Weighted cluster bounds for the spinless t–V model on the trimerized chain at n = 1/2

Spinless fermions move on an infinite one-dimensional lattice with sites A, B and C in each cell. Each cell's bonds, with the far end's cell offset in brackets, are of two types:
  α (in trimers): A–B, B–C, with t = 1, V = 4
  β (between trimers): C–A(1), with t = 0.5, V = 2
Each site has two bonds.

  H = Σ_bonds [−t T_ij + V q_i q_j],

with T_ij = c†_i c_j + h.c. and q_i = n_i − ½. There are n = 1/2 fermions per site, or 3/2 per cell, and e is the ground-state energy per site. How well do clusters of 2 to 14 sites bound e from below?

Bounds are rounded outwards (lower ones down, upper ones up). Unless stated otherwise, gaps and percentages come from the printed numbers.

Single bonds. First write H as a sum of two-site operators h.
  α, 2 per cell (1 = A, 2 = B): h = −T_12 + 4 q_1 q_2. With N = 0 to 2 fermions the lowest levels are 1, −2 and 1.
  β, 1 per cell (1 = C, 2 = A): h = −0.5 T_12 + 2 q_1 q_2. The levels are 0.5, −1 and 0.5.
The minima add, so e ≥ [2 × (−2) − 1]/3 ≥ −1.6667.

Upper bounds come from trial states. Uncorrelated sites, filled at random, have energy 0. A Hartree–Fock state in a doubled cell (densities that differ by up to 0.83 on equivalent sites) gives e ≤ −1.04252. A matrix-product state of bond dimension 16 gives e ≤ −1.04896. A gap is the distance from a lower bound to −1.04896, relative to the energy 1.04896 gained over the uncorrelated sites.

Anderson's clusters. Averaging a ground state over the lattice's symmetries keeps its energy and gives equivalent terms equal means. The equivalent sites are A ~ C. So if a cluster operator h has the same total coefficient, for each type of term, as one cell of H, then 3e = ⟨h⟩, which is at least the lowest level λ of h over all sectors of particle number. Particle–hole symmetry makes a chemical potential unnecessary. A cluster's means refer to the lowest state of h, or to a mixture if there are several. The table gives the lower bound on e when each total is shared equally, and when the shares are optimized. Sites are named by position, so B1 is site B of cell 1.
row | sites | bonds | largest sector | equal weights | optimized | gap | seconds
(a) | B0 C0 A1 | 1α 1β | 3 | −1.36316 | −1.36316 | 30% | <0.1
(b) | B0 C0 A1 B1 | 2α 1β | 6 | −1.36316 | −1.36316 | 30% | <0.1
(c) | A0 B0 C0 A1 B1 | 3α 1β | 10 | −1.12055 | −1.08425 | 3.4% | <0.1
(d) | A0 B0 C0 A1 B1 C1 | 4α 1β | 20 | −1.13148 | −1.08424 | 3.4% | <0.1
(e) | B0 C0 A1 B1 C1 A2 B2 | 4α 2β | 35 | −1.16664 | −1.07064 | 2.1% | <0.1
(f) | A0 B0 C0 A1 B1 C1 A2 B2 | 5α 2β | 70 | −1.11989 | −1.06505 | 1.5% | 0.2
(g) | A0 B0 C0 A1 B1 C1 A2 B2 C2 | 6α 2β | 126 | −1.07154 | −1.05677 | 0.74% | 0.1
(h) | B0 C0 A1 B1 C1 A2 B2 C2 A3 B3 | 6α 3β | 252 | −1.14227 | −1.05988 | 1.0% | 0.3
(i) | A0 B0 C0 A1 B1 C1 A2 B2 C2 A3 B3 C3 | 8α 3β | 924 | −1.07150 | −1.05492 | 0.57% | 0.9
(j) | A0 B0 C0 A1 B1 C1 A2 B2 C2 A3 B3 C3 A4 B4 | 9α 4β | 3432 | −1.08529 | −1.05268 | 0.35% | 12
With equal weights (d), (e), (h) and (j) each lose to some smaller cluster. Optimized, (e) with 7 sites beats every equal-weight row.

Number the sites as listed, from 1. Row (c) has bonds α 12 23 45, β 34. Its optimized weights round to
  h = −0.82 T_12 − 0.87 T_23 − 0.31 T_45 − 0.5 T_34 + 2.24 q_1 q_2 + 4.75 q_2 q_3 + 1.01 q_4 q_5 + 2 q_3 q_4.
With 0, 1, 2, … fermions the lowest levels are about 2.50, −1.96, −3.253, −3.253, −1.96, 2.50. The proved minimum gives e ≥ −3.25275/3 = −1.08425.

Row (g) has bonds α 12 23 45 56 78 89, β 34 67. In its certificate, h is the sum over rows of the coefficient times the average of the operators.
operators | equal share | mean at equal shares (uncertified) | optimized coefficient, rounded
T_ij on α bonds, total −2:
  T_12, T_89 | 1/3 | 0.69 | −0.41
  T_23, T_78 | 1/3 | 0.40 | −0.46
  T_45, T_56 | 1/3 | 0.48 | −1.13
q_i q_j on α bonds, total 8:
  q_1 q_2, q_8 q_9 | 1/3 | −0.22 | 0.85
  q_2 q_3, q_7 q_8 | 1/3 | −0.17 | 2.53
  q_4 q_5, q_5 q_6 | 1/3 | −0.19 | 4.62
The terms that leave no choice add −0.5(T_34 + T_67)/2 + 2(q_3 q_4 + q_6 q_7)/2.
The levels are about 2.50, −0.36, −1.65, −2.80, −3.170, −3.170, −2.80, −1.65, −0.36, 2.50. The proved minimum gives e ≥ −3.17030/3 ≥ −1.05677. Equal weights let ⟨T_12⟩ exceed ⟨T_23⟩ by 0.29, and the optimum brings both to about 0.53.

Reweighting (g) gains 0.01477, or 65% of its gap at equal weights. By the unrounded bounds of separate runs, reweighting only q_i q_j gives 75% of that gain and only T_ij gives 72%.

The gap 0.00781 of (g) splits among the terms of H by the difference of their uncertified means:
term | coefficient per site | mean in the bound | in the best trial state | part of the gap
T_ij on α bonds | −2/3 | 0.5261 | 0.5119 | 0.0095
T_ij on β bonds | −1/6 | 0.3359 | 0.2757 | 0.0100
q_i q_j on α bonds | 8/3 | −0.2003 | −0.2040 | −0.0099
q_i q_j on β bonds | 2/3 | −0.1738 | −0.1765 | −0.0018

Result: −1.05268 ≤ e ≤ −1.04896, a gap of 0.35%. The lower bound comes from row (j), by a separate certificate that is not shown.